The lowest D level of four bosons on a centre of charge 4: Temple's bound with correlated Gaussians

Four identical spinless bosons of unit mass and charge −1 move around a fixed charge Z = 4. In the continuum and in atomic units, H = Σᵢ(pᵢ²/2 − 4/rᵢ) + Σᵢ<ⱼ 1/rᵢⱼ. The sector D has L = 2 and even parity, with multiplets at E₁ ≤ E₂ ≤ …. Enclose E₁.

Bounds and ranges are rounded outwards (lower ends down, upper ends up), with c, η and U rounded up, and ρ − U down. The tables' gaps and shares come from the printed numbers.

Without repulsion D begins with 1s³3d at −24.8889; 1s³4d at −24.5. With hydrogenic orbitals of charge ζ, the repulsion in 1s³3d D is, in Slater integrals, 3F⁰(1s,1s) + 3F⁰(1s,3d) + 3G²(1s,3d)/5 = (15/8 + 5457/16384 + 243/327680)ζ ≤ 2.2089ζ. So E₁ ≤ (14/9)(ζ² − 8ζ) + 2.2089ζ, or −16.837 at ζ = 3.29. Temple's inequality needs a proved ρ ≤ E₂ above the trial energy U, and −24.5 falls 7.7 short of this one. Bazley's inequality 1/r₁₂ ≥ P(P r₁₂ P)⁻¹P gives solvable Hamiltonians below H, where P projects on pairs from a set of hydrogenic and compact Slater-type orbitals. All omitted orbitals of each l are lowered to the first of them (marked ≥) and feel no repulsion, so the lowest state that uses one is infinitely degenerate, and caps every bound.
orbitals | states | cap (core + omitted orbitals) | E₁ ≥ | E₂ ≥
no repulsion | – | – | −24.8889 | −24.5
1s, 3d–4d | 31 | S + ≥5d at −18.8343 | −18.8343 | −18.8343
1s, 3d–6d + 2 compact | 454 | S + ≥7d at −18.0520 | −18.0520 | −18.0520
1s, 3d–6d + 5 compact | 1392 | S + ≥2p, ≥2p at −17.7399 | −17.7399 | −17.7399
1s, 3d–6d + 9 compact | 4669 | S + ≥2p, ≥2p at −17.7031 | −17.7031 | −17.7031
1s, 2p, 3d–8d + 9 compact | 11542 | S + ≥9d at −17.5326 | −17.5326 | −17.5326
1s, 2p, 3d–10d + 14 compact | 43537 | S + ≥11d at −17.4505 | −17.4505 | −17.4505
The best U will be about −17.3555, above every entry for E₂. We take ρ = −17.334, which is below the continuum (see the end), but isn't proved to be below E₂. So each lower bound in the next table is on the highest level E under ρ, which may not be E₁.

Let ψ be a normalized sum of Gaussians exp(−Σ aᵢⱼ rᵢ·rⱼ) times (uₓ + iu_y)(vₓ + iv_y), with u and v linear in the rᵢ, projected on D. Put U = ⟨H⟩, R = (H − U)ψ and σ = ‖R‖. No spectrum lies between E and ρ, so ⟨(H − E)(H − ρ)⟩ ≥ 0, which is Temple's E ≥ U − σ²/(ρ − U). Gaussians lack cusps, so it can pay to discount R at high momenta. Inserting a weight 1/(H + c) > 0 replaces σ² by (ρ + c)⟨R,(H + c)⁻¹R⟩. Split H into kinetic and potential energy, T + V. In this sector H ≥ −17.4505, so a dilation gives 0.92T + V ≥ −17.4505/0.92. Hence H + c ≥ 0.08(T + 4) for c = 19.29 ≥ 0.08 × 4 + 17.4505/0.92. As (ρ + c)/0.08 ≤ 24.5, the weighted bound is E ≥ U − 24.5η/(ρ − U), for any η ≥ ⟨R,(T + 4)⁻¹R⟩. In ball arithmetic, with gaps relative to a binding energy of about 0.0556:
Gaussians | U | ρ − U | σ² | Temple | η | weighted | its gap | seconds
1 | −15.87 | not positive | 173 | no bound | 1.43 | no bound | – | 0.1
8 | −17.326 | not positive | 55.0 | no bound | 0.0245 | no bound | – | 1.4
30 | −17.3527 | 0.0187 | 17.5 | −954 | 0.00203 | −20.02 | 4800% | 7.3
80 | −17.35523 | 0.0212 | 7.92 | −391 | 2.68×10⁻⁴ | −17.665 | 557% | 37
200 | −17.355514 | 0.0215 | 2.58 | −138 | 2.30×10⁻⁵ | −17.3818 | 47% | 190
450 | −17.3555355 | 0.0215 | 0.589 | −44.8 | 2.85×10⁻⁶ | −17.35879 | 5.9% | 940

To get η, use 1/(T + 4) ≤ 2.61 Σ t·exp(−tT) over t = 0.1, 0.01, …. For three of the bases, here is ⟨R,exp(−tT)R⟩ with its rounded share of the sum. At all smaller t it's replaced by σ².
t | eight Gaussians | 80 Gaussians | 450 Gaussians
0.1 | 0.0146 (16%) | 1.05×10⁻⁴ (10%) | 1.31×10⁻⁶ (12%)
0.01 | 0.318 (34%) | 0.00326 (32%) | 3.56×10⁻⁵ (33%)
0.001 | 2.71 (29%) | 0.0313 (31%) | 3.08×10⁻⁴ (28%)
10⁻⁴ | 15.8 (17%) | 0.165 (16%) | 0.00150 (14%)
10⁻⁵ | 37.8 (4.0%) | 0.768 (7.5%) | 0.00589 (5.4%)
10⁻⁶ | – | 3.15 (3.1%) | 0.0206 (1.9%)
the rest | 55.0 (0.65%) | 7.92 (0.86%) | 0.589 (6.0%)

The last bound loses 24.5 × 2.85×10⁻⁶/0.0215 = 0.00325, where Temple's loses 0.589/0.0215 = 27.4. Down the ladder the residual's effective kinetic energy σ²/η runs 120, 2200, 8600, 30000, 110000, 210000, against ⟨T⟩ ≈ 17.4. The earlier U lie 1.0, 1.2, 1.4, 1.1 and 0.93 times their η above the last U, whereas the bound has to allow for an error of 1140η.

Without a hypothesis we have only −17.4505 ≤ E₁ ≤ −17.3555355. Either E₁ ≥ −17.35879, or a second D level lies below −17.334. The D continuum starts at the lowest S level of three bosons, which a separate calculation puts in [−17.300, −17.299]. So E₁ is bound by 0.055 to 0.152. Uncertified, ψ has ⟨rᵢ⟩ = 2.971, ⟨rᵢⱼ⟩ = 5.599, ⟨1/rᵢ⟩ = 2.5593 and ⟨1/rᵢⱼ⟩ = 1.040, so ⟨V⟩ = −16 × 2.5593 + 6 × 1.040 ≈ −34.71.

The same method at other charges:
Z | ρ without repulsion | ρ with Bazley's | Gaussians | U | η | weighted
6 | −55.125 | −43.941 | 450 | −44.0518266 | 4.28×10⁻⁶ | −44.05396
10 | −153.125 | −133.81 | 450 | −134.7754057 | 7.80×10⁻⁶ | −134.77705
18 | −496.125 | −460.61 | 450 | −465.552052 | 3.50×10⁻⁵ | −465.55640